Raising a lower bound a few operators at a time: 5 electrons in 4 orbitals of F···Cl···AlH₂ with Cl 1.69 Å from F and 3.43 Å from Al

The reacting complex F···Cl···AlH₂, with Cl 1.69 Å from F and 3.43 Å from Al, in a straight line. We keep 5 electrons in 4 localized ROHF/6-31G* orbitals of the doublet, and freeze the other 36. Filled in the mean field: 1 = σ(Cl–F), 2 = p(Cl). Half filled: 3 = sp(Al). Empty: 4 = σ*(Cl–F).

Let a_p and b_p remove an up and a down electron from orbital p, and E_pq = a_p†a_q + b_p†b_q. Then H = Σ h_pq E_pq + ½ Σ (pq|rs) (E_pq E_rs − δ_qr E_ps) is defined by these rounded integrals, with h_pq = h_qp and (pq|rs) = (qp|rs) = (rs|pq). Any others are set to zero. That can drop small repulsion integrals. With that and the rounding, this H is only a model of the active space. Energies are in millihartree.
h11 = −2558, h22 = −2012, h33 = −1044, h44 = −1827, h13 = −25, h14 = −55, h34 = 247
(11|11) = 744, (11|22) = 386, (11|33) = 168, (11|44) = 562, (22|22) = 540, (22|33) = 203, (22|44) = 414, (33|33) = 357, (33|44) = 202, (44|44) = 500
(12|12) = 12, (13|13) = 12, (14|14) = 170, (23|23) = 3, (24|24) = 22, (34|34) = 29
(11|13) = 54, (11|14) = −129, (11|34) = −96, (22|13) = −10, (22|14) = 87, (22|34) = −51, (33|13) = −13, (33|14) = 20, (33|34) = 38, (44|13) = 25, (44|14) = −39, (44|34) = −72
(12|23) = −4, (12|24) = 16, (13|14) = −41, (13|34) = −9, (14|34) = 18, (23|24) = −6

E₀ is the lowest energy of this finite-basis H for N↑ = 3 up and N↓ = 2 down electrons. Write u_p = a_p†a_p and d_p = b_p†b_p for the occupations. ⟨H⟩ is linear in the moments, the expectation values of normal-ordered products, which make up the reduced density matrices (RDMs). As H is real, we can take the state to be real, so that a product and its adjoint have the same moment. Minimizing ⟨H⟩ over all values of the moments that meet a chosen set of necessary conditions is a semidefinite program, and gives a lower bound (the variational 2-RDM method, or bootstrap).

The N-representability conditions that we impose are:
- Sum rules: ⟨(N↑ − 3)X⟩ = ⟨(N↓ − 2)X⟩ = 0, where X is 1, a_p†a_q or b_p†b_q.
- Box bounds: a product of occupations has a moment between 0 and 1, and any other moment is within ±0.5.
- ⟨A†A⟩ ≥ 0 for each single operator A that is a product of one or two creators or annihilators.
- The square O†O has ⟨O†O⟩ ≥ 0 for every real combination O of the operators in a chosen basis, so that their moment matrix ⟨A†B⟩ is positive semidefinite. It has a block for each way of changing N↑ and N↓: a†a (with b†b and 1), a†b, b†a, aa, ba, bb, a†a†, a†b†, b†b†, a, b, a† and b†. Complete blocks give the P (pair), Q (hole pair) and G (particle–hole) conditions.

This H is small enough to diagonalize, so we do that first. To make a trial state, we take the main kets of the exact lowest state, and optimize and round their amplitudes. This trial state, which we don't normalize, gives an upper bound. In its kets, pq creates the singlet pair a_p†b_q† + a_q†b_p†, pp creates a_p†b_p†, and a lone p creates a_p†.
ψ = 500|11 22 3⟩ − 64|22 44 3⟩ − 17|22 33 4⟩ − 15|11 44 3⟩ + 10|22 44 1⟩ − 8|22 34 1⟩ + 6|11 22 4⟩ − 5|11 33 4⟩ + 4|14 22 3⟩ + 4|22 33 1⟩
Its energy is U ≈ −6677.486, and its correlation energy, counted from its first ket, is 24. The orbitals hold 1.96, 2.00, 1.00 and 0.04 electrons. By the gap we mean U minus the lower bound, and by a gain or loss a rise or fall of the lower bound. We also solve with complete blocks beforehand, and use that bound and E₀ to judge our progress and decide when to stop.

We start with these operators in the basis:
Complete blocks: b†a, ba, bb, a†a†, b†b†
The bound is then −6943.1.

At each step we look for single operators or small groups that would rule out the current minimizer, and shortlist them, mainly by cheap estimates that use ψ. We try each candidate by solving again, and keep the one that raises the bound most per operator. Those that we show or work through are picked afterwards: the winner, and a sample that favours large gains and violations. Choices are made before rounding, and ties or very near ties are broken arbitrarily. Gains, losses and computed bounds follow from the rounded gaps, so a very small gain or loss shows as zero. Moments, matrix entries, weights and other diagnostics are each rounded from unrounded values, so they can disagree in the last digits, or show as zero when small. Numbers are computed in floating point unless they are called proved. Proved bounds are rounded outwards, and the windows between them come from the printed numbers, as do percentages. By the minimizer we mean the optimal moments, taken near their analytic centre if they aren't unique.

The dual solution is a certificate: it writes ⟨H⟩ as the bound plus nonnegative terms, such as weighted squares. A term's slack is its value in ψ, so the slacks add up to the gap and show where the bound, or ψ, falls short. In a tight certificate, an operator's square can therefore have a large weight only if the operator nearly annihilates ψ. A certificate's split into squares isn't unique, so squares that we quote in different places can come from different splits. If a square averages to −v at the minimizer, forcing it up to zero should raise the bound by about kv²/2, where k is its stiffness. A new operator often gains more than that, since it allows other squares too. One extra solve gives the stiffness of every square: 1/k = gᵀ(∇²Φ)⁻¹g, where g is the gradient of that average with respect to the independent moments, and Φ = −μ Σ log det is the interior-point solver's barrier, summed over the blocks and scalar inequalities, at the central path's point with μ = gap/200.

Step 1. The gap is 265.6. We try 22 candidates, and show 8.
Slack in each block or other part of the certificate, leaving out any that rounds to zero: box bounds 33, single operators 13, b†a 83, ba 135, bb 1, b†b† 1.
Terms with most slack, taking at most one from each block: the square of b4a4 + 0.95 b1a1 − 0.73 b4a1 − 0.47 b1a4 + … with weight 159 has 99; the square of b1†a2 − 0.46 b4†a2 + 0.16 b3†a2 + 0.04 b2†a4 + … with weight 133 has 36; 58(0.5 + ⟨d2a1†a4⟩) has 30.
(a) The minimizer has ⟨u1b1†b4⟩ = 0.37 (0.02 in ψ; coefficient −258 in ⟨H⟩, counting every term with this moment), ⟨u1d1⟩ = 0.73 (0.98 in ψ), ⟨d4⟩ = 0.26 (0.02 in ψ), ⟨u1⟩ = 1, ⟨d1⟩ = 0.73, ⟨u1d4⟩ = 0.26 and ⟨b1†b4⟩ = 0.05. For O = a1†b1† − a1†b4†,
⟨O†O⟩ = [1 − ⟨u1⟩ − ⟨d1⟩ + ⟨u1d1⟩] + [1 − ⟨u1⟩ − ⟨d4⟩ + ⟨u1d4⟩] − 2[⟨u1b1†b4⟩ − ⟨b1†b4⟩] = 0.00 + 0.00 − 0.64 = −0.64, against 0.016 in ψ.
Adding a1†b1† and a1†b4† would give the enlarged matrix the lowest eigenvalue −0.32, whose eigenvector's square has stiffness 1700, which suggests a gain of 87. They gain 65.7.
(b) The minimizer has ⟨u1b1†b4⟩ = 0.37 (0.02 in ψ; coefficient −258 in ⟨H⟩) and ⟨a1†a4⟩ = −0.5 (0.00 in ψ; coefficient −110 in ⟨H⟩). For A = a1†b1†, B = a1†b4† and C = a4†b4†,
⟨A†A⟩ = 1 − ⟨u1⟩ − ⟨d1⟩ + ⟨u1d1⟩ = 0
⟨A†B⟩ = −⟨b1†b4⟩ + ⟨u1b1†b4⟩ = 0.32, ⟨B†B⟩ = 1 − ⟨u1⟩ − ⟨d4⟩ + ⟨u1d4⟩ = 0
⟨A†C⟩ = ⟨a1†b1†b4a4⟩ = −0.37, ⟨B†C⟩ = −⟨a1†a4⟩ + ⟨d4a1†a4⟩ = 0.31, ⟨C†C⟩ = 1 − ⟨u4⟩ − ⟨d4⟩ + ⟨u4d4⟩ = 0.57
So O = A − B + 0.6C has ⟨O†O⟩ = −1.3, against 0.23 in ψ.
Adding a1†b1†, a1†b4† and a4†b4† would give eigenvalue −0.53 and stiffness 1600, so we expect 225. They gain 128.4.
(c) The minimizer has ⟨u3a1†a4⟩ = −0.5 (0.00 in ψ; coefficient 58 in ⟨H⟩), ⟨u3⟩ = 0.73 (1.00 in ψ), ⟨u1u3⟩ = 0.73 and ⟨u3u4⟩ = 0.11. For O = a1†a3 − 0.6 a4†a3,
⟨O†O⟩ = [⟨u3⟩ − ⟨u1u3⟩] + 0.36[⟨u3⟩ − ⟨u3u4⟩] + 1.2⟨u3a1†a4⟩ = 0.00 + 0.22 − 0.60 = −0.38, against 0.38 in ψ.
Adding a1†a3 and a4†a3 would give eigenvalue −0.28 and stiffness 1500, so we expect 59. They gain 42.5.
Gains from other candidates: a1†a4 and u3 → 41.5; a1†b1, a1†b4 and a4†b1 → 103.2; a2†b1 and a2†b4 → 16.5; a1†b1†, a1†b4† and a4†b1† → 124.3; a1†b1† and a4†b1† → 79.9.
We keep a1†b1†, a1†b4† and a4†b4†. To see why a1†b1† and a4†b4† go together, note that a1†b1†|22 44 3⟩ = a4†b4†|11 22 3⟩. These kets have amplitudes −64 and 500 in ψ, so they cancel in a1†b1† + 0.13 a4†b4†. Its square averages to 0.0011 in ψ, against 0.017 for a1†b1† alone. The new certificate has a4†b4† in the square of a1†b1† − 0.35 a1†b4† + 0.14 a4†b4†, with weight 648, and its cross terms with a4†b4† supply 188 of the coefficient 340 of ⟨a1†b1†b4a4⟩ in ⟨H⟩.

Step 2. The gap is 137.2. We try 22 candidates, and show 9.
Slack by part: b†a 53, ba 77, bb 2, a†b† 3, b†b† 2.
Terms with most slack: the square of b1a4 − 0.88 b4a4 + 0.7 b4a1 − 0.67 b1a1 + … with weight 103 has 31; the square of b3†a4 − 0.63 b1†a1 + 0.49 b3†a1 + 0.37 b3†a3 + … with weight 69 has 30.
(a) The minimizer has ⟨u4⟩ = 0.34 (0.02 in ψ), ⟨d1a1†a4⟩ = 0.12 (0.01 in ψ; coefficient −258 in ⟨H⟩), ⟨u1d1⟩ = 0.80 (0.98 in ψ), ⟨u1⟩ = 0.99, ⟨d1⟩ = 0.80, ⟨u4d1⟩ = 0.14 and ⟨a1†a4⟩ = −0.06. For O = a1†b1† − a4†b1†,
⟨O†O⟩ = [1 − ⟨u1⟩ − ⟨d1⟩ + ⟨u1d1⟩] + [1 − ⟨u4⟩ − ⟨d1⟩ + ⟨u4d1⟩] − 2[⟨d1a1†a4⟩ − ⟨a1†a4⟩] = 0.01 + 0.00 − 0.36 = −0.35, against 0.011 in ψ.
Adding a4†b1† would give eigenvalue −0.22 and stiffness 1300, so we expect 31. It gains 47.0.
(b) The minimizer has ⟨u1u4⟩ = 0.33 (0.00 in ψ), ⟨a1†b1†b3a4⟩ = 0.33 (0.03 in ψ; coefficient −82 in ⟨H⟩) and ⟨d1d3⟩ = 0.21. For O = a1†a4 − 0.4 b3†b1,
⟨O†O⟩ = [⟨u4⟩ − ⟨u1u4⟩] + 0.16[⟨d1⟩ − ⟨d1d3⟩] − 0.8⟨a1†b1†b3a4⟩ = 0.010 + 0.094 − 0.264 = −0.160, against 0.15 in ψ.
Adding a1†a4 and b3†b1 would give eigenvalue −0.14 and stiffness 1400, so we expect 14. They gain 13.7.
(c) The minimizer has ⟨a1†b4†b1a3⟩ = 0.20 (0.00 in ψ; coefficient −82 in ⟨H⟩), ⟨u3⟩ = 0.79 (1.00 in ψ), ⟨d4⟩ = 0.17, ⟨u1u3⟩ = 0.78 and ⟨d1d4⟩ = 0.01. For O = a1†a3 − 0.7 b1†b4,
⟨O†O⟩ = [⟨u3⟩ − ⟨u1u3⟩] + 0.49[⟨d4⟩ − ⟨d1d4⟩] − 1.4⟨a1†b4†b1a3⟩ = 0.010 + 0.078 − 0.280 = −0.192, against 0.025 in ψ.
Adding a1†a3 and b1†b4 would give eigenvalue −0.13 and stiffness 1100, so we expect 9.3. They gain 9.5.
Gains from other candidates: a1†b1 and a1†b3 → 22.8; a1†b3† → 25.0; a2†b2† → 7.6; a2†b2† and a3†b4† → 25.0; a3†b3† → 21.1; a3†b4† → 8.9.
We keep a4†b1†, which puts a pair into σ(Cl–F) and σ*(Cl–F). Since a4†b1† puts an electron into the nearly full σ(Cl–F), it nearly annihilates ψ, and its square averages to only 0.0006 there. The new certificate has a4†b1† in the square of a1†b1† − 0.51 a1†b4† − 0.46 a4†b1† + 0.16 a4†b4†, with weight 491, and its cross terms with a4†b1† supply 232 of the coefficient 340 of ⟨a1†b4†b1a4⟩ in ⟨H⟩.

Step 3. The gap is 90.2. We try 22 candidates, and show 10.
Terms with most slack: the square of b4a1 + 0.37 b1a4 − 0.36 b3a1 + 0.35 b4a3 + … with weight 87 has 18; the square of b1†a3 + 0.52 b3†a4 + 0.23 b4†a1 + 0.15 b4†a3 + … with weight 99 has 13.
(a) The minimizer has ⟨a1†b1†b3a3⟩ = −0.14 (0.00 in ψ; coefficient 24 in ⟨H⟩), ⟨d3⟩ = 0.14 (0.00 in ψ), ⟨u1⟩ = 0.98, ⟨u3⟩ = 0.91, ⟨d1⟩ = 0.91, ⟨u1d1⟩ = 0.91 and ⟨u3d3⟩ = 0.05. For O = a3†b3† + 0.9 a1†b1†,
⟨O†O⟩ = [1 − ⟨u3⟩ − ⟨d3⟩ + ⟨u3d3⟩] + 0.81[1 − ⟨u1⟩ − ⟨d1⟩ + ⟨u1d1⟩] + 1.8⟨a1†b1†b3a3⟩ = 0.00 + 0.02 − 0.25 = −0.23, against 0.014 in ψ.
Adding a3†b3† would give eigenvalue −0.15 and stiffness 1000, so we expect 11. It gains 10.3.
(b) The minimizer has ⟨a1†a3⟩ = −0.47 (0.00 in ψ; coefficient −50 in ⟨H⟩), ⟨d4⟩ = 0.13, ⟨u1d4⟩ = 0.12, ⟨u3d4⟩ = 0.10 and ⟨d4a1†a3⟩ = −0.06. For O = a1†b4† − 0.9 a3†b4†,
⟨O†O⟩ = [1 − ⟨u1⟩ − ⟨d4⟩ + ⟨u1d4⟩] + 0.81[1 − ⟨u3⟩ − ⟨d4⟩ + ⟨u3d4⟩] − 1.8[⟨d4a1†a3⟩ − ⟨a1†a3⟩] = 0.01 + 0.05 − 0.74 = −0.68, against less than 0.001 in ψ.
Adding a3†b4† would give eigenvalue −0.41 and stiffness 120, so we expect 10. It gains 18.2.
(c) The minimizer has ⟨a1†b4†b2a2⟩ = −0.23 (0.00 in ψ; coefficient 32 in ⟨H⟩) and ⟨u2d2⟩ = 0.80 (1.00 in ψ). For A = a1†b4† and B = a2†b2†,
⟨A†A⟩ = 1 − ⟨u1⟩ − ⟨d4⟩ + ⟨u1d4⟩ = 0.01
⟨A†B⟩ = ⟨a1†b4†b2a2⟩ = −0.23, ⟨B†B⟩ = 1 − ⟨u2⟩ − ⟨d2⟩ + ⟨u2d2⟩ = 0
So O = A + B has ⟨O†O⟩ = −0.45, against 0.003 in ψ.
Adding a2†b2† would give eigenvalue −0.28 and stiffness 570, so we expect 22. It gains 12.6.
Gains from other candidates: a1†a2, a3†a2 and b2†b4 → 14.6; a1†a2 and b2†b4 → 4.4; a1†b1 and a3†b1 → 10.1; a1†b2, a2†b4 and a3†b2 → 15.3; a2†b4 and a3†b2 → 4.6; a1†b3† and a3†b3† → 26.9; a1† and a3† → 8.1.
We keep a3†b4†, which puts a pair into sp(Al) and σ*(Cl–F).

Step 4. The gap is 72.0. We try 22 candidates, and show 10.
Slack by part: b†a 26, ba 44, a†b† 2.
(a) The minimizer has ⟨a1†b4†b1a3⟩ = 0.15 (0.00 in ψ; coefficient −82 in ⟨H⟩), ⟨d4⟩ = 0.15 (0.02 in ψ), ⟨u3d1⟩ = 0.86 (0.98 in ψ), ⟨u1⟩ = 0.98, ⟨u3⟩ = 0.90, ⟨d1⟩ = 0.90 and ⟨u1d4⟩ = 0.14. For O = a1†b4† − 0.8 a3†b1†,
⟨O†O⟩ = [1 − ⟨u1⟩ − ⟨d4⟩ + ⟨u1d4⟩] + 0.64[1 − ⟨u3⟩ − ⟨d1⟩ + ⟨u3d1⟩] − 1.6⟨a1†b4†b1a3⟩ = 0.01 + 0.04 − 0.24 = −0.19, against 0.001 in ψ.
Adding a3†b1† would give eigenvalue −0.17 and stiffness 510, so we expect 7.4. It gains 13.9.
(b) The minimizer has ⟨a1†b4†b2a2⟩ = −0.26 (0.00 in ψ; coefficient 32 in ⟨H⟩), ⟨u2d2⟩ = 0.79 (1.00 in ψ), ⟨u2⟩ = 0.99 and ⟨d2⟩ = 0.80. For O = a1†b4† + a2†b2†,
⟨O†O⟩ = [1 − ⟨u1⟩ − ⟨d4⟩ + ⟨u1d4⟩] + [1 − ⟨u2⟩ − ⟨d2⟩ + ⟨u2d2⟩] + 2⟨a1†b4†b2a2⟩ = 0.01 + 0.00 − 0.52 = −0.51, against 0.003 in ψ.
Adding a2†b2† would give eigenvalue −0.41 and stiffness 390, so we expect 33. It gains 18.0.
Gains from other candidates: a1†a2, a2†a1 and b2†b4 → 9.5; a1†a2 and b2†b4 → 6.2; a1†b1 and a1†b3 → 7.8; a1†b2 and a2†b4 → 7.8; a2†b4 and a3†b2 → 7.1; a3†b1 and a3†b4 → 5.1; a3†b3† → 7.3; a4†b3† → 5.8.
We keep a2†b2†, which puts a pair into p(Cl). Note that a2†b2†|11 44 3⟩ = a4†b4†|11 22 3⟩. These kets have amplitudes −15 and 500 in ψ, so they cancel in a2†b2† + 0.03 a4†b4†. Its square averages to 0.00010 in ψ, against 0.0010 for a2†b2† alone. The new certificate has a2†b2† in the square of a2†b2† + 0.21 a4†b1† + 0.09 a1†b1† + 0.07 a1†b4† + 0.05 a4†b4† + …, with weight 200, and its cross terms with a2†b2† supply 28 of the coefficient 32 of ⟨a1†b4†b2a2⟩ in ⟨H⟩.

Step 5. The gap is 54.0. We try 22 candidates, and show 9.
(a) The minimizer has ⟨a1†b3†b2a2⟩ = 0.16 (0.00 in ψ; coefficient −8 in ⟨H⟩), ⟨u2d2⟩ = 0.88 (1.00 in ψ), ⟨d3⟩ = 0.12 (0.00 in ψ), ⟨u1⟩ = 0.98, ⟨u2⟩ = 1.00, ⟨d2⟩ = 0.88 and ⟨u1d3⟩ = 0.11. For O = a1†b3† − a2†b2†,
⟨O†O⟩ = [1 − ⟨u1⟩ − ⟨d3⟩ + ⟨u1d3⟩] + [1 − ⟨u2⟩ − ⟨d2⟩ + ⟨u2d2⟩] − 2⟨a1†b3†b2a2⟩ = 0.01 + 0.00 − 0.32 = −0.31, against 0.017 in ψ.
Adding a1†b3† would give eigenvalue −0.21 and stiffness 240, so we expect 5.3. It gains 12.4.
(b) The minimizer has ⟨u3b1†b4⟩ = 0.16 (0.02 in ψ; coefficient 40 in ⟨H⟩), ⟨d1⟩ = 0.91, ⟨d4⟩ = 0.09, ⟨u3d1⟩ = 0.87, ⟨u3d4⟩ = 0.07 and ⟨b1†b4⟩ = −0.01. For O = a3†b1 + a3†b4,
⟨O†O⟩ = [⟨d1⟩ − ⟨u3d1⟩] + [⟨d4⟩ − ⟨u3d4⟩] + 2[⟨b1†b4⟩ − ⟨u3b1†b4⟩] = 0.04 + 0.02 − 0.34 = −0.28, against less than 0.001 in ψ.
Adding a3†b1 and a3†b4 would give eigenvalue −0.14 and stiffness 680, so we expect 6.7. They gain 5.0.
(c) The minimizer has ⟨a1†b4†b1a3⟩ = 0.21 (0.00 in ψ; coefficient −82 in ⟨H⟩), ⟨u3⟩ = 0.91, ⟨u1u3⟩ = 0.89 and ⟨d1d4⟩ = 0.01. For O = a1†a3 − 0.9 b1†b4,
⟨O†O⟩ = [⟨u3⟩ − ⟨u1u3⟩] + 0.81[⟨d4⟩ − ⟨d1d4⟩] − 1.8⟨a1†b4†b1a3⟩ = 0.02 + 0.06 − 0.38 = −0.30, against 0.031 in ψ.
Adding a1†a3 and b1†b4 would give eigenvalue −0.15 and stiffness 520, so we expect 5.9. They gain 4.6.
Gains from other candidates: a2†b1, a2†b3 and a2†b4 → 18.9; a2†b1 and a2†b4 → 11.1; a1†b2†, a2†b3† and a3†b2† → 3.2; a2†b1† and a2†b4† → 10.9; a3†b1† → 15.1; a4†b3† → 8.2.
We keep a3†b1†, which puts a pair into σ(Cl–F) and sp(Al). Since a3†b1† puts an electron into the nearly full σ(Cl–F), it nearly annihilates ψ, and its square averages to only 0.0006 there. The new certificate has a3†b1† in the square of a4†b1† − 0.74 a1†b1† − 0.67 a3†b1† + 0.33 a1†b4† + …, with weight 136, and its cross terms with a3†b1† supply −60 of the coefficient −82 of ⟨a1†b4†b1a3⟩ in ⟨H⟩.

Step 6. The gap is 38.9. We try 22 candidates.
Terms with most slack: the square of b4a2 + 0.73 b2a4 + 0.37 b2a1 − 0.29 b3a2 + … with weight 38 has 10; the square of b1†a2 + 0.59 b2†a4 + 0.33 b3†a2 − 0.16 b4†a2 + … with weight 51 has 8.
As a check, we then solve for each operator not yet in block a†b†, with these gains: a1†b2† → 0.0; a1†b3† → 21.2; a2†b1† → 0.0; a2†b3† → 0.0; a2†b4† → 0.0; a3†b2† → 0.0; a3†b3† → 2.3; a4†b2† → 0.0; a4†b3† → 7.1.
The best of these is also the best of our candidates. We keep a1†b3†, which puts a pair into σ(Cl–F) and sp(Al).

Step 7. The gap is 17.69. We try 22 candidates, and show 10.
add | lowest eigenvector of the enlarged matrix | eigenvalue −v | eigenvector's square in ψ | k | kv²/2 | gain
a1†a4, a3†a4, d3 | 0.8 a1†a4 − 0.5 d3 − 0.3 a3†a4 | −0.084 | 0.010 | 2000 | 7.1 | 4.88
a1†b3, a1†b4, a2†b2 | 0.7 a2†b2 + 0.5 a1†b3 − 0.5 a1†b4 | −0.26 | 0.006 | 140 | 4.7 | 5.12
a1†b3, a4†b3 | 0.7 a1†b3 + 0.7 a4†b3 | −0.11 | 0.001 | 950 | 5.7 | 5.52
a1†b4, a2†b2 | 0.7 a2†b2 − 0.7 a1†b4 | −0.18 | 0.008 | 280 | 4.5 | 2.70
a2†b1, a2†b4 | 0.7 a2†b1 − 0.7 a2†b4 | −0.083 | 0.0009 | 1700 | 5.9 | 5.86
a1†b2†, a2†b3† | 0.7 a1†b2† − 0.7 a2†b3† | −0.19 | <0.001 | 68 | 1.2 | 1.00
a1†b2†, a2†b3†, a3†b2† | 0.7 a2†b3† − 0.6 a1†b2† + 0.4 a3†b2† | −0.24 | <0.001 | 79 | 2.3 | 2.81
a1†b2†, a2†b4† | 0.7 a1†b2† + 0.7 a2†b4† | −0.19 | <0.001 | 280 | 5.1 | 2.71
a1†b2†, a4†b2† | 0.8 a1†b2† + 0.6 a4†b2† | −0.11 | 0 | 720 | 4.4 | 4.90
a4†b3† | 0.8 a1†b1† + 0.3 a2†b2† + 0.3 a1†b3† − 0.2 a4†b3† + … | −0.032 | 0.027 | 5000 | 2.6 | 7.40
We keep a4†b3†, which puts a pair into sp(Al) and σ*(Cl–F). The new certificate has a4†b3† in the square of a1†b1† − 0.33 a1†b4† + 0.13 a4†b4† − 0.05 a4†b3† + …, with weight 779, and its cross terms with a4†b3† supply −77 of the coefficient −82 of ⟨a1†b1†b3a4⟩ in ⟨H⟩.

Step 8. The gap is 10.29. We try 22 candidates, and show 11.
(a) The minimizer has ⟨a1†b2†b4a2⟩ = −0.16 (0.00 in ψ; coefficient 32 in ⟨H⟩), ⟨u1⟩ = 0.98, ⟨d4⟩ = 0.04, ⟨u1u2⟩ = 0.98 and ⟨d2d4⟩ = 0.00. For O = a2†a1 + 0.9 b2†b4,
⟨O†O⟩ = [⟨u1⟩ − ⟨u1u2⟩] + 0.81[⟨d4⟩ − ⟨d2d4⟩] + 1.8⟨a1†b2†b4a2⟩ = 0.00 + 0.03 − 0.29 = −0.26, against 0.002 in ψ.
Adding a2†a1 and b2†b4 would give eigenvalue −0.14 and stiffness 540, so we expect 5.3. They gain 2.89.
(b) The minimizer has ⟨d2⟩ = 0.88 (1.00 in ψ), ⟨u1d4⟩ = 0.02 and ⟨u2d2⟩ = 0.88. For O = a1†b4 − a2†b2,
⟨O†O⟩ = [⟨d4⟩ − ⟨u1d4⟩] + [⟨d2⟩ − ⟨u2d2⟩] + 2⟨a1†b2†b4a2⟩ = 0.02 + 0.00 − 0.32 = −0.30, against 0.016 in ψ.
Adding a1†b4 and a2†b2 would give eigenvalue −0.15 and stiffness 440, so we expect 5.0. They gain 3.11.
(c) The minimizer has ⟨d3a1†a4⟩ = 0.11 (0.00 in ψ; coefficient 40 in ⟨H⟩), ⟨u1d3⟩ = 0.11 (0.00 in ψ), ⟨u4d3⟩ = 0.11 (0.00 in ψ) and ⟨d3⟩ = 0.12. For O = a1†b3 + a4†b3,
⟨O†O⟩ = [⟨d3⟩ − ⟨u1d3⟩] + [⟨d3⟩ − ⟨u4d3⟩] − 2⟨d3a1†a4⟩ = 0.010 + 0.010 − 0.220 = −0.200, against 0.002 in ψ.
Adding a1†b3 and a4†b3 would give eigenvalue −0.10 and stiffness 710, so we expect 3.6. They gain 3.30.
Gains from other candidates: a1†a4 and d3 → 1.59; a2†a1, b2†b3 and b2†b4 → 3.94; a1†b3, a1†b4 and a2†b2 → 4.23; a1†b3, a3†b1 and a4†b3 → 3.88; a1†b2†, a2†b3† and a2†b4† → 4.29; a1†b2† and a2†b4† → 3.12; a1†b2† and a4†b2† → 2.81; a3†b3† → 1.25.
We keep a1†b3 and a4†b3. The new certificate has a1†b3 in the square of a4†b3 + 0.99 a1†b3, with weight 59.

Step 9. The gap is 6.99. We try 22 candidates, and show 10.
Slack by part: single operators 0.1, a†b 0.1, b†a 1.4, ba 4.8, a†b† 0.6.
(a) The minimizer has ⟨a1†b2†b4a2⟩ = −0.17 (0.00 in ψ; coefficient 32 in ⟨H⟩), ⟨d2⟩ = 0.96, ⟨d4⟩ = 0.04, ⟨u1d4⟩ = 0.02 and ⟨u2d2⟩ = 0.96. For O = a2†b2 − 0.9 a1†b4,
⟨O†O⟩ = [⟨d2⟩ − ⟨u2d2⟩] + 0.81[⟨d4⟩ − ⟨u1d4⟩] + 1.8⟨a1†b2†b4a2⟩ = 0.00 + 0.02 − 0.31 = −0.29, against 0.013 in ψ.
Adding a1†b4 and a2†b2 would give eigenvalue −0.17 and stiffness 400, so we expect 5.8. They gain 4.35, and separately they gain 0.06 and 0.07.
(b) The minimizer has ⟨u1⟩ = 0.98, ⟨u2⟩ = 1.00, ⟨u1d2⟩ = 0.95 and ⟨u2d4⟩ = 0.04. For O = a1†b2† + a2†b4†,
⟨O†O⟩ = [1 − ⟨u1⟩ − ⟨d2⟩ + ⟨u1d2⟩] + [1 − ⟨u2⟩ − ⟨d4⟩ + ⟨u2d4⟩] + 2⟨a1†b2†b4a2⟩ = 0.01 + 0.00 − 0.34 = −0.33, against less than 0.001 in ψ.
Adding a1†b2† and a2†b4† would give eigenvalue −0.17 and stiffness 350, so we expect 5.1. They gain 3.75, though neither helps alone.
(c) The minimizer has ⟨a2†b4†b2a3⟩ = 0.042 (0.00 in ψ; coefficient −12 in ⟨H⟩) and ⟨u3d4⟩ = 0.04. For O = a2†b2 + a3†b4,
⟨O†O⟩ = [⟨d2⟩ − ⟨u2d2⟩] + [⟨d4⟩ − ⟨u3d4⟩] − 2⟨a2†b4†b2a3⟩ = 0.000 + 0.000 − 0.084 = −0.084, against 0.0004 in ψ.
Adding a2†b2 and a3†b4 would give eigenvalue −0.060 and stiffness 110, so we expect 0.20. They gain 1.17, and separately they gain 0.07 and 0.87.
Gains from other candidates: a1†a2 and a3†a2 → 0.25; a1†a2 and b4†b2 → 0.14; a2†a1 and b2†b4 → 3.60; a2†b2 and a3†b3 → 0.83; a3†b1 → 0.58; a3†b3† → 1.97; a1† and a3† → 0.25.
We keep a1†b4 and a2†b2. The new certificate has a1†b4 in the square of a2†b2 − 0.88 a4†b3 − 0.59 a1†b3 − 0.28 a1†b4, with weight 66.

Step 10. The gap is 2.638. We try 22 candidates, and show 9.
Terms with most slack: the square of b3a3 + 0.53 b4a3 + 0.32 b3a4 + 0.3 b4a4 + … with weight 168 has 0.7; the square of b2†a2 − 0.68 b4†a4 − 0.6 b1†a4 + 0.41 b3†a4 + … with weight 31 has 0.5.
(a) The minimizer has ⟨a2†b4†b2a3⟩ = 0.11 (0.00 in ψ; coefficient −12 in ⟨H⟩), ⟨d2⟩ = 0.98, ⟨d4⟩ = 0.02, ⟨u2d2⟩ = 0.98 and ⟨u3d4⟩ = 0.02. For O = a2†b2 + a3†b4,
⟨O†O⟩ = [⟨d2⟩ − ⟨u2d2⟩] + [⟨d4⟩ − ⟨u3d4⟩] − 2⟨a2†b4†b2a3⟩ = 0.00 + 0.00 − 0.22 = −0.22, against less than 0.001 in ψ.
Adding a3†b4 would give eigenvalue −0.11 and stiffness 240, so we expect 1.5. It gains 1.132.
(b) The minimizer has ⟨a1†b1†b3a3⟩ = −0.049 (0.00 in ψ; coefficient 24 in ⟨H⟩), ⟨u1⟩ = 0.98, ⟨u3⟩ = 0.996, ⟨d1⟩ = 0.98, ⟨d3⟩ = 0.018, ⟨u1d1⟩ = 0.98 and ⟨u3d3⟩ = 0.014. For O = a3†b3† + 0.8 a1†b1†,
⟨O†O⟩ = [1 − ⟨u3⟩ − ⟨d3⟩ + ⟨u3d3⟩] + 0.64[1 − ⟨u1⟩ − ⟨d1⟩ + ⟨u1d1⟩] + 1.6⟨a1†b1†b3a3⟩ = 0.000 + 0.013 − 0.078 = −0.065, against 0.011 in ψ.
Adding a3†b3† would give eigenvalue −0.054 and stiffness 460, so we expect 0.67. It gains 1.549.
(c) The minimizer has ⟨a2†b2†b3a3⟩ = −0.017 (0.000 in ψ; coefficient 6 in ⟨H⟩), ⟨u2⟩ = 0.998, ⟨u2u3⟩ = 0.994 and ⟨d2d3⟩ = 0.001. For O = a3†a2 + 0.7 b2†b3,
⟨O†O⟩ = [⟨u2⟩ − ⟨u2u3⟩] + 0.49[⟨d3⟩ − ⟨d2d3⟩] + 1.4⟨a2†b2†b3a3⟩ = 0.0040 + 0.0083 − 0.0238 = −0.0115, against 0.0007 in ψ.
Adding a3†a2 and b2†b3 would give eigenvalue −0.0074 and stiffness 380, so we expect 0.010. They gain 0.011.
Gains from other candidates: a2†a3 and b2†b4 → 0.704; a3†a1 and b1†b3 → 0.411; a3†a2 and b4†b2 → 0.178; a3†a4 and d3 → 0.140; a2†b1† and a2†b3† → 0.042; a2†b4† and a3†b2† → 0.736.
We keep a3†b3†, which puts a pair into sp(Al).

Step 11. The gap is 1.089. We try 16 candidates, and show 8.
Slack by part: single operators 0.11, a†b 0.05, b†a 0.67, ba 0.16, bb 0.01, a†b† 0.08, b†b† 0.01.
Terms with most slack: the square of b2†a2 − 0.39 b4†a4 − 0.25 b1†a4 − 0.23 b1†a1 + … with weight 55 has 0.65; the square of b4a4 − 0.61 b4a1 − 0.31 b1a4 + 0.15 b1a1 + … with weight 225 has 0.13.
(a) The minimizer has ⟨a2†b4†b2a3⟩ = 0.10 (0.00 in ψ; coefficient −12 in ⟨H⟩), ⟨d2⟩ = 0.99, ⟨d4⟩ = 0.02, ⟨u2d2⟩ = 0.99 and ⟨u3d4⟩ = 0.02. For O = a2†b2 + a3†b4,
⟨O†O⟩ = [⟨d2⟩ − ⟨u2d2⟩] + [⟨d4⟩ − ⟨u3d4⟩] − 2⟨a2†b4†b2a3⟩ = 0.00 + 0.00 − 0.20 = −0.20, against less than 0.001 in ψ.
Adding a3†b4 would give eigenvalue −0.10 and stiffness 230, so we expect 1.2, except that a gain can't exceed the gap. It gains 0.594.
(b) The minimizer has ⟨d2⟩ = 0.985 (0.999 in ψ). For A = a1†b4, B = a2†b2 and C = a4†b1,
⟨A†A⟩ = ⟨d4⟩ − ⟨u1d4⟩ = 0.0159
⟨A†B⟩ = −⟨a1†b2†b4a2⟩ = 0.0015, ⟨B†B⟩ = ⟨d2⟩ − ⟨u2d2⟩ = 0.0002
⟨A†C⟩ = −⟨a1†b1†b4a4⟩ = 0.125, ⟨B†C⟩ = −⟨a2†b1†b2a4⟩ = −0.003, ⟨C†C⟩ = ⟨d1⟩ − ⟨u4d1⟩ = 0.97
So O = A − 0.9B − 0.13C has ⟨O†O⟩ = −0.0034, against less than 0.00001 in ψ.
Adding a4†b1 would give eigenvalue −0.0027 and stiffness 32000, so we expect 0.12. It gains 0.178.
(c) The minimizer has ⟨u3⟩ = 0.99, ⟨u2u3⟩ = 0.99 and ⟨d2d4⟩ = 0.01. For O = a2†a3 − b2†b4,
⟨O†O⟩ = [⟨u3⟩ − ⟨u2u3⟩] + [⟨d4⟩ − ⟨d2d4⟩] − 2⟨a2†b4†b2a3⟩ = 0.000 + 0.010 − 0.200 = −0.190, against 0.002 in ψ.
Adding a2†a3 and b2†b4 would give eigenvalue −0.10 and stiffness 250, so we expect 1.3, except that a gain can't exceed the gap. They gain 0.562.
Gains from other candidates: a3†a2 and b4†b2 → 0.018; a3†b3 → 0.378; a4†b4 → 0.253; a2†b3† and a3†b2† → 0.089; a2†b4† and a3†b2† → 0.575.
We keep a3†b4, which moves an electron from σ*(Cl–F) to sp(Al) and flips its spin.

Step 12. The gap is 0.495. We try 11 candidates.
Terms with most slack: the square of b2†a2 − 0.58 b4†a4 − 0.53 b1†a4 − 0.25 b1†a1 + … with weight 42 has 0.15; the square of b4a4 − 0.55 b4a1 − 0.25 b1a4 − 0.15 b3a4 + … with weight 236 has 0.11; the square of a4†b4 with weight 106 has 0.06.
As a check, we then solve for each operator not yet in block a†b, with these gains: a1†b1 → 0.096; a1†b2 → 0.000; a2†b1 → 0.000; a2†b3 → 0.000; a2†b4 → 0.000; a3†b1 → 0.013; a3†b2 → 0.000; a3†b3 → 0.195; a4†b1 → 0.170; a4†b2 → 0.000; a4†b4 → 0.091.
The best of these is also the best of our candidates. We keep a3†b3, which flips the spin in sp(Al). The new certificate has a3†b3 in the square of a1†b3 + 0.83 a4†b3 − 0.49 a3†b3 + 0.1 a2†b2 + …, with weight 54, and its cross terms with a3†b3 supply 5.1 of the coefficient 6 of ⟨a2†b3†b2a3⟩ in ⟨H⟩.

Step 13. The gap is 0.300. We try 14 candidates, and show 7.
Slack by part: single operators 0.061, a†b 0.031, b†a 0.033, ba 0.119, bb 0.006, a†b† 0.044, b†b† 0.006.
(a) The minimizer has ⟨a1†b2†b4a2⟩ = −0.0015 (0.0000 in ψ; coefficient 32 in ⟨H⟩). For A = a1†b4, B = a2†b2 and C = a4†b1,
⟨A†A⟩ = ⟨d4⟩ − ⟨u1d4⟩ = 0.0161
⟨A†B⟩ = −⟨a1†b2†b4a2⟩ = 0.0015, ⟨B†B⟩ = ⟨d2⟩ − ⟨u2d2⟩ = 0.0001
⟨A†C⟩ = −⟨a1†b1†b4a4⟩ = 0.126, ⟨B†C⟩ = −⟨a2†b1†b2a4⟩ = 0, ⟨C†C⟩ = ⟨d1⟩ − ⟨u4d1⟩ = 0.98
So O = A − 0.9B − 0.13C has ⟨O†O⟩ = −0.0027, against less than 0.00001 in ψ.
Adding a4†b1 would give eigenvalue −0.0018 and stiffness 28000, so we expect 0.045. It gains 0.128.
(b) The minimizer has ⟨a1†a4⟩ = 0.015 (0.005 in ψ; coefficient −110 in ⟨H⟩). For A = a1†b2† and B = a4†b2†,
⟨A†A⟩ = 1 − ⟨u1⟩ − ⟨d2⟩ + ⟨u1d2⟩ = 0
⟨A†B⟩ = −⟨a1†a4⟩ + ⟨d2a1†a4⟩ = −0.0008, ⟨B†B⟩ = 1 − ⟨u4⟩ − ⟨d2⟩ + ⟨u4d2⟩ = 0
So O = A + B has ⟨O†O⟩ = −0.0016, against 0 in ψ.
Adding a1†b2† and a4†b2† would give eigenvalue −0.00084 and stiffness 110000, so we expect 0.039. They gain 0.062, though neither helps alone.
Gains from other candidates: a1†a2, a2†a3 and b2†b1 → 0.018; a2†a3, b2†b1 and b2†b4 → 0.015; a4†a2 and b2†b4 → 0.001; a3†b1 → 0.027; a2†b1† and a3†b2† → 0.025.
We keep a4†b1, which moves an electron from σ(Cl–F) to σ*(Cl–F) and flips its spin. Note that a1†b4|22 44 3⟩ = −a4†b1|11 22 3⟩. These kets have amplitudes −64 and 500 in ψ, so they cancel in a1†b4 − 0.13 a4†b1. Its square averages to less than 0.00001 in ψ, against 0.016 for a1†b4 alone. The new certificate has a4†b1 in the square of a1†b4 − 0.22 a1†b3 − 0.14 a4†b3 − 0.14 a4†b1 + …, with weight 470, and its cross terms with a4†b1 supply 129 of the coefficient 340 of ⟨a1†b1†b4a4⟩ in ⟨H⟩.

With 17 operators added, the bound is −6677.658 and the gap is 0.172. We stop here, because little is left to gain in this way.

To judge what completing one block would gain, we can add up kv²/2 over the negative eigenvectors that it would have at the last minimizer:
block | lowest eigenvalue | Σ kv²/2 | gain
a†a | −0.0024 | 0.11 | 0.158
a†b | −0.0027 | 0.10 | 0.157
aa | 0.0022 | 0 | 0.000
a†b† | −0.0029 | 0.044 | 0.109
Completing every block, which gives all of P, Q and G, would leave a gap of 0.003. Adding the T1 and T2 conditions as well, ⟨O†O + OO†⟩ ≥ 0 for every cubic O, would leave 0.003.

To see which of the first 12 choices still matter, we take each out of the final basis in turn:
operators | gain when added | loss if removed now
a1†b1†, a1†b4†, a4†b4† | 128.4 | 164.9
a4†b1† | 47.0 | 19.99
a3†b4† | 18.2 | 18.99
a2†b2† | 18.0 | 5.15
a3†b1† | 15.1 | 23.68
a1†b3† | 21.2 | 11.88
a4†b3† | 7.40 | 1.130
a1†b3, a4†b3 | 3.30 | 3.72
a1†b4, a2†b2 | 4.35 | 3.91
a3†b3† | 1.549 | 0.380
a3†b4 | 0.594 | 0.386
a3†b3 | 0.195 | 0.153

For a proof in whole numbers, we take the conditions that we chose, and leave out operators or split blocks wherever that loses little. We then search for whole numbers near their sum-of-squares certificate for 400⟨H⟩, by lattice reduction and simulated annealing, having found nothing good enough for 100⟨H⟩. Each Gram matrix Z below is given by its lower triangle. It is positive semidefinite, since in Gaussian elimination every pivot is positive, and so Σ Z_AB ⟨A†B⟩ ≥ 0.

a1†b4: 213817
a2†b2: −7275 70296
a3†b4: −15769 2105 59003
a1†b3: −22115 1829 −36820 56143
a4†b3: −17508 0 −16315 24715 11346
a4†b1: −27924 933 −719 5536 3451 3803
a3†b3: 539 −989 −2977 −7004 −2638 −180 2981
Pivots: 213817, 70048, 57805, 28230, 107, 0.03, 6.3

b1†a4: 42864
b4†a4: 28347 20131
b2†a2: −7333 −8800 13016
b1†a1: −899 1042 −4800 2208
b3†a4: −8571 −6000 2400 −204 1796
b4†a1: −5726 −3753 875 166 1137 766
b1†a3: −1820 −1632 1600 −488 466 232 227
b3†a1: 1517 993 −229 −47 −301 −203 −62 54
b4†a3: −1248 −853 295 −8 256 166 62 −44 37
b3†a3: 1131 755 −211 −17 −228 −151 −50 40 −33 30
Pivots: 42864, 1384, 489, 90, 2.3, 0.11, 3.3, 0.12, 0.08, 0.05

b4a4: 60933
b3a3: −4999 51230
b4a1: −46943 −2068 37225
b3a4: −13506 32127 6652 22144
b4a3: −6957 16215 3568 11085 5619
b1a4: −16675 7991 12004 7839 3939 5496
b3a1: −11845 −5848 10084 −1628 −739 2291 3365
b1a1: 9409 −1819 −7129 −2732 −1397 −2714 −1689 1475
b2a2: 2180 −487 −1644 −672 −344 −637 −383 343 80
b1a3: 1898 −818 −1384 −831 −421 −608 −279 307 72 68
Pivots: 60933, 50820, 371, 164, 6.1, 23, 52, 0.09, 0.11, 0.01

a1†a4†: 278233
a1†a3†: −4000 260637
a3†a4†: 5200 16800 260237
Pivots: 278233, 260579, 259047

a4†b1†: 212786
a1†b4†: 57038 212348
a1†b1†: −84585 −79105 211307
a2†b2†: 7037 8044 4457 169018
a3†b3†: −11125 −38396 6557 1687 62371
a3†b1†: −19212 −15024 24805 −1672 −432 53513
a3†b4†: 1629 −5171 −14771 −2056 16375 −26317 17615
a1†b3†: −18895 −50402 27242 −1217 −2316 5062 −2473 14650
a4†b4†: −5378 −7210 24941 6620 540 3335 −2296 2674 3286
a4†b3†: 1041 1541 −6615 −1728 607 −1818 1270 −758 −894 270
Pivots: 212786, 197059, 161523, 168089, 54951, 49886, 36, 1.5, 0.02, 0.0010

b1†b2†: 18365
b2†b4†: −16800 15845
b2†b3†: 5200 −5771 3777
Pivots: 18365, 477, 147

b1†b4†: 32443
b1†b3†: −9771 2946
Pivots: 32443, 3.2

Single squares, with |O|² = O†O: 45074|a4†b2†|² + 91560|a2†b1†|²
Sum rules: (N↑ − 3)(−109953 − 64324 u1 − 4800 a1†a3 + 56800 a1†a4 + 213924 u2 − 133913 u3 − 36000 a3†a4 − 57124 u4 + 53152 d1 − 8000 b1†b3 + 69600 b1†b4 + 120526 d2 + 71491 d3 − 40800 b3†b4 + 155912 d4) + (N↓ − 2)(−187407 + 33874 u1 − 8000 a1†a3 + 69600 a1†a4 + 9688 u2 − 39306 u3 − 40800 a3†a4 + 57220 d1 + 5600 b1†b3 + 23200 b1†b4 + 74015 d2 + 2176 d3 − 24458 b3†b4 + 66940 d4)
Subtract the averages of all these from 400⟨H⟩. For example, these coefficients of 400⟨H⟩ split as follows:
⟨a3†a4⟩: 197600 = −5802 (b†a) + 8000 (a†a†) + 41802 (a†b†) + 153600 (sum rules)
⟨b3†b4⟩: 197600 = −50184 (a†b) + 69842 (a†b†) + 31084 (b†b†) + 146858 (sum rules)
⟨u1b1†b4⟩: −103200 = −332 (b†a) − 14258 (ba) − 158210 (a†b†) + 69600 (sum rules)
⟨a1†b1†b3a4⟩: −32800 = −11072 (a†b) − 3034 (b†a) − 5464 (ba) − 13230 (a†b†)
⟨a1†b1†b4a4⟩: 136000 = 55848 (a†b) + 11452 (b†a) + 18818 (ba) + 49882 (a†b†)
⟨u2b1†b4⟩: 69600 = 69600 (sum rules)
⟨d2b1†b4⟩: 56800 = 33600 (b†b†) + 23200 (sum rules)
The remainder is −2670954 − 61⟨u2⟩ − 6⟨u3⟩ − 17⟨d2⟩ + 15⟨u1u4⟩ + 17⟨u1d3⟩ + 24⟨u1d4⟩ − 11⟨u2u3⟩ + 21⟨u2d3⟩ − 20⟨u3d2⟩ + 25⟨u3d3⟩ + 33⟨u4d1⟩ + 37⟨u4d3⟩ + 58⟨d1d3⟩ + 197⟨d1d4⟩ + 32⟨d2d3⟩ + 84⟨d3d4⟩, which by the box bounds is at least −2671069.
So E₀ ≥ −2671069/400. The computed bound was −6677.658, so this shorter proof gives up 0.015.

With the trial state, we have proved −6677.673 ≤ E₀ ≤ −6677.485, a window of 0.188, or 0.78% of ψ's correlation energy. Our earlier diagonalization gave E₀ ≈ −6677.489, so the lower bound is off by 0.184 and the upper by 0.004.